Handy–Bessis bounds for the potential 0.5/r + r³ (four dimensions, ℓ = 2)

A particle in four dimensions has H = p² + V(r), with V = 0.5/r + r³ and ħ = 2m = 1. Its angular momentum is ℓ = 2. Bound the lowest level of this sector, E₀.

Bounds, including derived ones, are rounded outwards (lower ones down, upper ones up). Widths and widening factors come from the printed numbers.

The reduced radial function u obeys −u″ + Uu = Eu, with U = 8.75r⁻² + 0.5r⁻¹ + r³, and vanishes at the origin like r^(7/2). The lowest state has no node, so μₜ = ∫rᵗ Gu dr, with G = r^(7/2), are the moments of a positive measure. For a test function Gh, (H − E)Gh = GR with
  R = −h″ − 7r⁻¹h′ + (r³ + 0.5r⁻¹ − E)h.
At E = E₀, ∫GRu dr = 0. Taking h = rᵗ gives
  μₜ₊₃ − Eμₜ + 0.5μₜ₋₁ − t(t + 6)μₜ₋₂ = 0
With μ₀ = 1, in terms of E, μ₁, μ₋₁ and μ₂,
  μ₃ = E − 0.5μ₋₁
  μ₄ = −0.5 + Eμ₁ + 7μ₋₁
  μ₅ = 16 − 0.5μ₁ + Eμ₂
  μ₆ = E² + 27μ₁ − 0.5Eμ₋₁ − 0.5μ₂

Their Hankel matrix must be positive, also when weighted by r⁻¹. For instance,
  μ₁μ₃ − μ₂² = Eμ₁ − 0.5μ₁μ₋₁ − μ₂² ≥ 0
  μ₂μ₄ − μ₃² = −E² − 0.5μ₂ + Eμ₋₁ + Eμ₁μ₂ + 7μ₂μ₋₁ − 0.25μ₋₁² ≥ 0
Where that fails, some h has R > 0, which the integral above forbids at E₀. At E = 8.6,
  h = r³ + 500r² − 2500r + 3280
  h′ = 3r² + 1000r − 2500
  h″ = 6r + 1000
  R = r⁶ + 500r⁵ − 2500r⁴ + 3271.4r³ − 4299.5r² + 21723r − 37458 + 19140r⁻¹
R is positive for r > 0, with minimum 83 at r ≈ 1.19. As h > 0 too, the local energy E + R/h exceeds E, and E₀ > 8.6 (Barta).
At E = 11.2,
  h = r⁷ + 100r⁶ − 1600r⁵ + 9760r⁴ − 29700r³ + 45670r² − 29030r + 1140
  h′ = 7r⁶ + 600r⁵ − 8000r⁴ + 39040r³ − 89100r² + 91340r − 29030
  h″ = 42r⁵ + 3000r⁴ − 32000r³ + 117120r² − 178200r + 91340
  R = r¹⁰ + 100r⁹ − 1600r⁸ + 9748.8r⁷ − 30819.5r⁶ + 63549r⁵ − 146342r⁴ + 426660r³ − 916754r² + 1149871r − 758003 + 203780r⁻¹
R is positive for r > 0, with minimum 8.0 at r ≈ 1.88. Here h changes sign at r ≈ 0.0420 and 2.70. Kept only where h < 0, so that hR < 0, the test function is a trial state of energy below E, so E₀ < 11.2.
The table has the best bounds found as more moments are used, each with an exactly checked h. Diagonalization guides the search for E. The interval's width is relative to the first excitation energy in this sector, E₁ − E₀ ≈ 7.11.

moments up to | matrix size | E₀ | width | seconds
r⁴ | 3 | ≥ 0.9 | — | 0.03
r⁶ | 4 | ≥ 8.8 | — | 0.03
r⁸ | 5 | [10.62, 16.1] | 0.77 | 0.05
r¹⁰ | 6 | [10.74, 11.16] | 0.059 | 0.05
r¹² | 7 | [11.002, 11.073] | 0.010 | 0.07
r¹⁴ | 8 | [11.0355, 11.052] | 0.0023 | 0.07
r¹⁶ | 9 | [11.0357, 11.0393] | 5.1×10⁻⁴ | 0.09
r²⁰ | 11 | [11.038569, 11.038645] | 1.1×10⁻⁵ | 0.1
r²⁴ | 13 | [11.03861834, 11.0386209] | 3.6×10⁻⁷ | 0.1
r²⁸ | 15 | [11.03861878, 11.03861887] | 1.3×10⁻⁸ | 0.2

With moments up to r¹⁰: leaving out the matrix weighted by r⁻¹ widens the interval to [10.74, 11.34], by a factor of 1.4. Any positive factor may multiply both the measure and the test function, which changes the recursion. With moments up to r¹⁰, and factors scaled to the diagonalized state's size:

factor | E₀ | width
exp(−r) | [10.96, 11.16] | 0.028
exp(−3r) | [10.91, 11.065] | 0.022
exp(−7r) | [10.92, 11.9] | 0.14
exp(−0.3r²) | [11.022, 11.064] | 0.0059
exp(−0.8r²) | [11.0378, 11.0397] | 2.7×10⁻⁴
exp(−2r²) | [−425.6, 11.9] | 62

With the factor exp(−0.8r²),
  R = −h″ + (3.2r − 7r⁻¹)h′ + (r³ − 2.56r² + 12.8 + 0.5r⁻¹ − E)h
  μₜ₊₃ − 2.56μₜ₊₂ + [3.2(t + 4) − E]μₜ + 0.5μₜ₋₁ − t(t + 6)μₜ₋₂ = 0
At E = 11.03,
  h = r⁵ − 6.7r⁴ + 9r³ + 3.4r² + 4r + 76.3
  h′ = 5r⁴ − 26.8r³ + 27r² + 6.8r + 4
  h″ = 20r³ − 80.4r² + 54r + 6.8
  R = r⁸ − 9.26r⁷ + 26.152r⁶ − 1.87r⁵ − 101.823r⁴ + 110.04r³ + 104.95r² − 221.42r + 82.651 + 10.15r⁻¹
R is positive for r > 0, with minimum 0.056 at r ≈ 1.83. Also h > 0, so E₀ > 11.03.
At E = 11.09,
  h = r³ − 2.3r² − 1.4r − 10
  h′ = 3r² − 4.6r − 1.4
  h″ = 6r − 4.6
  R = r⁶ − 4.86r⁵ + 4.488r⁴ + 4.894r³ + 7.447r² − 35.024r + 19 + 4.8r⁻¹
R is positive for r > 0, with minimum 0.049 at r ≈ 1.38. Here h changes sign at r ≈ 3.51, so E₀ < 11.09.

moments up to | E₀ with this factor | width | seconds
r⁴ | ≥ 10.68 | — | 0.02
r⁶ | [10.70, 11.075] | 0.053 | 0.03
r⁸ | [11.031, 11.062] | 0.0044 | 0.03
r¹⁰ | [11.0378, 11.0397] | 2.7×10⁻⁴ | 0.04
r¹² | [11.03851, 11.038643] | 1.9×10⁻⁵ | 0.05
r¹⁴ | [11.0386174, 11.038629] | 1.6×10⁻⁶ | 0.08
r¹⁶ | [11.0386180, 11.03861886] | 1.2×10⁻⁷ | 0.09

Together, these bounds put E₀ in [11.03861878, 11.03861886]. E₀ is concave in the coefficient of r⁻¹ in V, with slope ⟨r⁻¹⟩. The same method gives E₀ ≥ 10.900436 at 0.3 and E₀ ≥ 11.1764348 at 0.7. The chords to E₀ ≤ 11.03861886 at 0.5 put ⟨r⁻¹⟩ in [0.6890, 0.6910], and diagonalization gives 0.6900.

Perturbation theory about the Coulomb potential −21/r, whose lowest state is r^(7/2) exp(−3r), multiplies that state by 1 + h₁ + h₂ + …, with
  h₁ = (4644r − 315r² − 140r³ − 63r⁴)/1512
  h₂ = (894224295r² − 146054300r³ − 52643745r⁴ − 18785088r⁵ + 3541230r⁶ + 929880r⁷ + 178605r⁸)/205752960
Its partial sums, of the terms as rounded, compare with the best bounds on E₀ as follows.

order | energy term | sum | (sum − nearer bound)/(E₁ − E₀)
0 and 1 | 268/21 ≈ 12.76 | 12.76 | 0.24
2 | ≈ −3.50 | 9.26 | −0.25
3 | ≈ 4.43 | 13.69 | 0.37
4 | ≈ −18.28 | −4.59 | −2.2
5 | ≈ 228.46 | 223.87 | 30

Let E* be the lowest level for ℓ = 3. With test functions r^(9/2) exp(−0.8r²) h,
  R = −h″ + (3.2r − 9r⁻¹)h′ + (r³ − 2.56r² + 16 + 0.5r⁻¹ − E)h
  μₜ₊₃ − 2.56μₜ₊₂ + [3.2(t + 5) − E]μₜ + 0.5μₜ₋₁ − t(t + 8)μₜ₋₂ = 0
  μ₃ = −16 + E − 0.5μ₋₁ + 2.56μ₂
  μ₄ = (−51825 + 3200E − 24000μ₁ + 1250Eμ₁ + 9650μ₋₁ + 8192μ₂)/1250
  μ₅ = (−2691800 + 204800E − 1551625μ₁ + 80000Eμ₁ + 617600μ₋₁ − 175712μ₂ + 31250Eμ₂)/31250
At E = 13.7,
  h = r³ + 100r² − 100r + 2400
  h′ = 3r² + 200r − 100
  h″ = 6r + 200
  R = r⁶ + 97.44r⁵ − 356r⁴ + 2667.9r³ − 5273.5r² − 533r + 3470 + 2100r⁻¹
R is positive for r > 0, with minimum 59 at r ≈ 1.62. Also h > 0, so E* > 13.7.
At E = 14.24,
  h = r³ − 2r² − 1.4r − 12
  h′ = 3r² − 4r − 1.4
  h″ = 6r − 4
  R = r⁶ − 4.56r⁵ + 3.72r⁴ + 2.944r³ + 14.9r² − 40.944r + 18.18 + 6.6r⁻¹
R is positive for r > 0, with minimum 0.079 at r ≈ 2.22. Here h changes sign at r ≈ 3.43, so E* < 14.24.
Moments up to r¹⁶ put E* in [14.1984697, 14.19847062], and E* − E₀ in [3.15985084, 3.15985184].